Testing a local energy checked on a grid for a cosh-type well on the line

(a) A particle on the line has H = −d²/dx² + V with V = cosh⁴x − 60 sech⁴x + 10 sech⁶x (ħ²/2m = 1). E₀ is its lowest energy. The ground state has no node, so work among even states. Put y = sech²x ∈ (0, 1], so that y′ = −2y tanh x, tanh²x = 1 − y and V = 1/y² − 60y² + 10y³. Let C be the least value of Hξ/ξ at y = 1/3, 2/3 and 1, where ξ > 0 has −ξ′/ξ = (18y − 6) tanh x. Prove or refute the claim E₀ ≥ C.
(b) As in (a), with V = 2 cosh⁴x − 60 sech⁴x + 10 sech⁶x (which becomes 2/y² − 60y² + 10y³) and −ξ′/ξ = (17y − 5) tanh x.
(c) As in (a), with V = 4 cosh⁴x − 60 sech⁴x + 10 sech⁶x (which becomes 4/y² − 60y² + 10y³) and −ξ′/ξ = 14y² tanh x.

Bounds are rounded outwards (lower ones down, upper ones up), and in the proof C is rounded towards E₀. Gaps and percentages come from the rounded numbers as printed.

(a) The local energy is 1/y² − 60y² + 10y³ + (54y² − 42y) − (36 − 252y + 540y² − 324y³) = 1/y² − 36 + 210y − 546y² + 334y³, with the values
  y = 1/3: 9 − 36 + 70 − 182/3 + 334/27 = −143/27
  y = 2/3: 9/4 − 36 + 140 − 728/3 + 2672/27 = −4045/108
  y = 1: 1 − 36 + 210 − 546 + 334 = −37
so C = −4045/108 > −37.454. But at y = 3/4 it is 16/9 − 36 + 315/2 − 2457/8 + 4509/32 = −12367/288, which is lower, so Barta's inequality with ξ does not give C.

The state ψ = (sech x)^a has ⟨yⁿ⁺¹⟩/⟨yⁿ⟩ = 2(a + n)/(2a + 2n + 1), and kinetic energy a²/(2a + 1). So ⟨H⟩ = a²/(2a + 1) + (2a − 1)(2a − 3)/(4(a − 1)(a − 2)) − 240a(a + 1)/((2a + 1)(2a + 3)) + 80a(a + 1)(a + 2)/((2a + 1)(2a + 3)(2a + 5)), which has a minimum near a = 8.69, and a = 9 gives E₀ ≤ 81/19 + 255/224 − 7200/133 + 26400/3059 < −40.103. That is less than C, so the claim is false.

A valid lower bound. For real W(x), integrating ‖ψ′ + Wψ‖² by parts gives H = A†A + U, with A = d/dx + W and U = V + W′ − W². As A†A ≥ 0, E₀ ≥ inf U, and a number lies under U if the difference can be written with no negative term. With W = a tanh x, U = 1/y² − a² + (a² + a)y − 60y² + 10y³, and inf U is largest near a = 8.30. For W = (41/5) tanh x,
  W′ = 41y/5 and W² = 1681/25 − 1681y/25
  U = 1/y² − 1681/25 + 1886y/25 − 60y² + 10y³
  y²(U + 204/5) = 1 − 661y²/25 + 1886y³/25 − 60y⁴ + 10y⁵ = (1 − y)[(y − 1/3)²[y(130/3 − 10y) + 89/25] + (y − 2/3)² + (4/25 − 73y/675)] ≥ 0
so E₀ ≥ −204/5 = −40.8.

So −40.800 ≤ E₀ ≤ −40.103, a gap of 7.8% of the zero-point energy (8.89). Numerically (uncertified) E₀ ≈ −40.1094. On the same scale the lower bound misses it by 7.8%, and the upper by 0.072%. C ≈ −37.4537 lies above the numerical E₀ by 30% of that scale.

(b) The local energy is 2/y² − 60y² + 10y³ + (51y² − 39y) − (25 − 195y + 459y² − 289y³) = 2/y² − 25 + 156y − 468y² + 299y³, with the values
  y = 1/3: 18 − 25 + 52 − 52 + 299/27 = 110/27
  y = 2/3: 9/2 − 25 + 104 − 208 + 2392/27 = −1939/54
  y = 1: 2 − 25 + 156 − 468 + 299 = −36
so C = −36. But at y = 3/4 it is 32/9 − 25 + 117 − 1053/4 + 8073/64 = −23935/576, which is lower, so Barta's inequality with ξ does not give C.

The state ψ = (sech x)^a has ⟨yⁿ⁺¹⟩/⟨yⁿ⟩ = 2(a + n)/(2a + 2n + 1), and kinetic energy a²/(2a + 1). So ⟨H⟩ = a²/(2a + 1) + (2a − 1)(2a − 3)/(2(a − 1)(a − 2)) − 240a(a + 1)/((2a + 1)(2a + 3)) + 80a(a + 1)(a + 2)/((2a + 1)(2a + 3)(2a + 5)), which has a minimum near a = 8.89, and a = 9 gives E₀ ≤ 81/19 + 255/112 − 7200/133 + 26400/3059 < −38.965. That is less than C, so the claim is false.

A valid lower bound. With W = a tanh x, U = 2/y² − a² + (a² + a)y − 60y² + 10y³, and inf U is largest near a = 8.71. For W = (26/3) tanh x,
  W′ = 26y/3 and W² = 676/9 − 676y/9
  U = 2/y² − 676/9 + 754y/9 − 60y² + 10y³
  y²(U + 118/3) = 2 − 322y²/9 + 754y³/9 − 60y⁴ + 10y⁵ = (1 − y)[(y − 1/2)²[y(40 − 10y) + 8] + 13y²/18] ≥ 0
so E₀ ≥ −118/3 > −39.334.

So −39.334 ≤ E₀ ≤ −38.965, a gap of 4.1% of the zero-point energy (9.03). Numerically (uncertified) E₀ ≈ −38.9662. On the same scale the lower bound misses it by 4.1%, and the upper by 0.013%. C = −36 lies above the numerical E₀ by 33% of that scale.

(c) The local energy is 4/y² − 60y² + 10y³ + (70y³ − 56y²) − (196y⁴ − 196y⁵) = 4/y² − 116y² + 80y³ − 196y⁴ + 196y⁵, with the values
  y = 1/3: 36 − 116/9 + 80/27 − 196/81 + 196/243 = 5944/243
  y = 2/3: 9 − 464/9 + 640/27 − 3136/81 + 6272/243 = −7717/243
  y = 1: 4 − 116 + 80 − 196 + 196 = −32
so C = −32. But at y = 3/4 it is 64/9 − 261/4 + 135/4 − 3969/64 + 11907/256 = −91913/2304, which is lower, so Barta's inequality with ξ does not give C.

The state ψ = (sech x)^a has ⟨yⁿ⁺¹⟩/⟨yⁿ⟩ = 2(a + n)/(2a + 2n + 1), and kinetic energy a²/(2a + 1). So ⟨H⟩ = a²/(2a + 1) + (2a − 1)(2a − 3)/((a − 1)(a − 2)) − 240a(a + 1)/((2a + 1)(2a + 3)) + 80a(a + 1)(a + 2)/((2a + 1)(2a + 3)(2a + 5)), which has a minimum near a = 9.25, and a = 10 gives E₀ ≤ 100/21 + 323/72 − 8800/161 + 1408/161 < −36.665. That is less than C, so the claim is false.

A valid lower bound. With W = a tanh x, U = 4/y² − a² + (a² + a)y − 60y² + 10y³, and inf U is largest near a = 9.20. For W = (46/5) tanh x,
  W′ = 46y/5 and W² = 2116/25 − 2116y/25
  U = 4/y² − 2116/25 + 2346y/25 − 60y² + 10y³
  y²(U + 184/5) = 4 − 1196y²/25 + 2346y³/25 − 60y⁴ + 10y⁵ = (1 − y)[(y − 2/3)²[y(110/3 − 10y) + 791/99] + (3721/2475)(y − 100/183)²] ≥ 0
so E₀ ≥ −184/5 = −36.8.

So −36.800 ≤ E₀ ≤ −36.665, a gap of 1.5% of the zero-point energy (9.31). Numerically (uncertified) E₀ ≈ −36.6918. On the same scale the lower bound misses it by 1.2%, and the upper by 0.29%. C = −32 lies above the numerical E₀ by 50% of that scale.